Lattice gas on the oblique lattice, with V₁, V₂, V₃ and W

The infinite oblique lattice consists of the integer points (x, y), with metric R² = 3x² + 2xy + 4y². Each site has an occupation n = 0 or 1, and H = Σ V nᵢnⱼ + Σ W nᵢnⱼnₖ, counting each pair once, with couplings labelled by symmetry class. W acts on every image of the triangle (0,0), (1,0), (0,1) (2 per site).

class | R² | example | pairs per site
1 | 3 | (0,0) to (1,0) | 1
2 | 4 | (0,0) to (0,1) | 1
3 | 5 | (1,0) to (0,1) | 1

Bound the least energy per site E₀ at each density θ from 0 to 1, for (V₁, V₂, V₃, W) = (6, 3, 1, 1), (3, 1, 2, 1), (20, 13, −3, 4), (8, 5, 2, −3) and (6, −1, 6, −2).

With spatial averages θ = ⟨n⟩, P = ⟨nᵢnⱼ⟩ and T = ⟨nᵢnⱼnₖ⟩, the energy per site is E = V₁P₁ + V₂P₂ + V₃P₃ + 2WT. An inequality that holds in every state of a small cluster can be averaged over all the cluster's symmetry images. That makes it a linear constraint on these moments in any configuration, periodic or not. Below, a, b, c, … are the values on a cluster's sites, in order, and brackets give the classes of their pairs. Coexisting domains of two structures attain the chord between their points (θ, E). Kanamori's method proves a chord to be E₀ by writing E minus the chord as a sum of nonnegative terms.

For (6, 3, 1, 1), E = 6P₁ + 3P₂ + P₃ + 2T. A search of periodic cells suggests these structures, with moments (θ, P₁, P₂, P₃, T):
I: the empty lattice; (0, 0, 0, 0, 0); E = 0
II: particles only where x − y ≡ 0 mod 3 (3-site cell); (1/3, 0, 0, 0, 0); E = 0
III: particles only where x + y ≡ 0 mod 2 (2-site cell); (1/2, 0, 0, 1/2, 0); E = 1/2
IV: vacancies only where x − y ≡ 0 mod 3 (3-site cell); (2/3, 1/3, 1/3, 1/3, 0); E = 10/3
V: the full lattice; (1, 1, 1, 1, 1); E = 12

Chord I–II is exact, as E = 6P₁ + 3P₂ + P₃ + 2T ≥ 0.
On the triangle a (0,0), b (1,0), c (0,1) [ab in class 1; ac in 2; bc in 3; abc in T], L₁ = ⟨(1−a)(1−b)(1−c)⟩ = 1 − 3θ + P₁ + P₂ + P₃ − T ≥ 0.
Chord II–III is exact, as E − (3θ − 1) = L₁ + 5P₁ + 2P₂ + 3T ≥ 0.
On (0,0), (0,1) [in class 2], L₂ = ⟨(1−a)(1−b)⟩ = 1 − 2θ + P₂ ≥ 0.
On the triangle a (0,0), b (1,0), c (0,1) [ac in 2; bc in 3; abc in T], L₃ = ⟨c(1−a)(1−b)⟩ = θ − P₂ − P₃ + T ≥ 0.
Chord III–IV is exact, as E − (17θ − 8) = 6L₁ + 2L₂ + 5L₃ + 3T ≥ 0.
On (1,0), (0,1) [in class 3], L₄ = ⟨(1−a)(1−b)⟩ = 1 − 2θ + P₃ ≥ 0.
Chord IV–V is exact, as E − (26θ − 14) = 6L₁ + 5L₂ + 8L₃ + 3L₄ ≥ 0.

So at chemical potential μ the ground state has θ = 1/3 for 0 < μ < 3, θ = 1/2 for 3 < μ < 17 and θ = 2/3 for 17 < μ < 26. A linear program at fixed θ also bounds E₀, starting from the range that the one-site moment leaves each term alone (Fréchet's inequalities). The table gives its bound at the θ of II, III and IV as larger clusters are admitted, and the worst gap there, relative to the 9/4 by which III beats a random arrangement with the same θ, which has E = 11/4.

θ | 1/3 | 1/2 | 2/3 | gap
each term alone (Fréchet) | 0 | 0 | 10/3 | 22%
plus L on ≤ 3 sites | 0 | 1/2 | 10/3 | 0

For (3, 1, 2, 1), E = 3P₁ + P₂ + 2P₃ + 2T. The candidates are:
I: θ = 0, E = 0
II: θ = 1/3, E = 0
VI: particles only where x ≡ 0 mod 2 (2-site cell); (1/2, 0, 1/2, 0, 0); E = 1/2
IV: θ = 2/3, E = 2
V: θ = 1, E = 8

Chord I–II is exact, as E = 3P₁ + P₂ + 2P₃ + 2T ≥ 0.
Chord II–VI is exact, as E − (3θ − 1) = L₁ + 2P₁ + P₃ + 3T ≥ 0.
Chord VI–IV is exact, as E − (9θ − 4) = 3L₁ + 2L₃ + L₄ + 3T ≥ 0.
Chord IV–V is exact, as E − (18θ − 10) = 3L₁ + 3L₂ + 5L₃ + 4L₄ ≥ 0.
So θ = 1/3 for 0 < μ < 3, θ = 1/2 for 3 < μ < 9 and θ = 2/3 for 9 < μ < 18.

For (20, 13, −3, 4), E = 20P₁ + 13P₂ − 3P₃ + 8T. The candidates are:
I: θ = 0, E = 0
III: θ = 1/2, E = −3/2
IV: θ = 2/3, E = 10
V: θ = 1, E = 38

Chord I–III is exact, as E + 3θ = 3L₃ + 20P₁ + 16P₂ + 5T ≥ 0.
Chord III–IV is exact, as E − (69θ − 36) = 20L₁ + 16L₂ + 23L₃ + 5T ≥ 0.
Chord IV–V is exact, as E − (84θ − 46) = 20L₁ + 21L₂ + 28L₃ + 5L₄ ≥ 0.
So θ = 1/2 for −3 < μ < 69 and θ = 2/3 for 69 < μ < 84.

For (8, 5, 2, −3), E = 8P₁ + 5P₂ + 2P₃ − 6T. The candidates are:
I: θ = 0, E = 0
II: θ = 1/3, E = 0
III: θ = 1/2, E = 1
V: θ = 1, E = 9

On (0,0), (1,0), (0,1) [ab in class 1; abc in T], L₅ = ⟨ab(1−c)⟩ = P₁ − T ≥ 0.
Chord I–II is exact, as E = 6L₅ + 2P₁ + 5P₂ + 2P₃ ≥ 0.
Chord II–III is exact, as E − (6θ − 2) = 2L₁ + 4L₅ + 2P₁ + 3P₂ ≥ 0.
Chord III–V is exact, as E − (16θ − 7) = 4L₁ + 3L₂ + 2L₃ + 4L₅ ≥ 0.
So θ = 1/3 for 0 < μ < 6 and θ = 1/2 for 6 < μ < 16. At θ = 1/2 the linear program's bound, with Fréchet's inequalities always kept, drops from 1 to 0 without L₁ and 1/2 without L₅. No other single L matters there.

For (6, −1, 6, −2), E = 6P₁ − P₂ + 6P₃ − 4T. The candidates are:
I: θ = 0, E = 0
VI: θ = 1/2, E = −1/2
V: θ = 1, E = 7

Chord I–VI is exact, as E + θ = L₃ + 5L₅ + P₁ + 7P₃ ≥ 0.
Chord VI–V is exact, as E − (15θ − 8) = L₁ + 2L₃ + 7L₄ + 5L₅ ≥ 0.
So θ = 1/2 for −1 < μ < 15.

The searches whose results were kept took 0.03 s, with candidate clusters and inequalities already listed.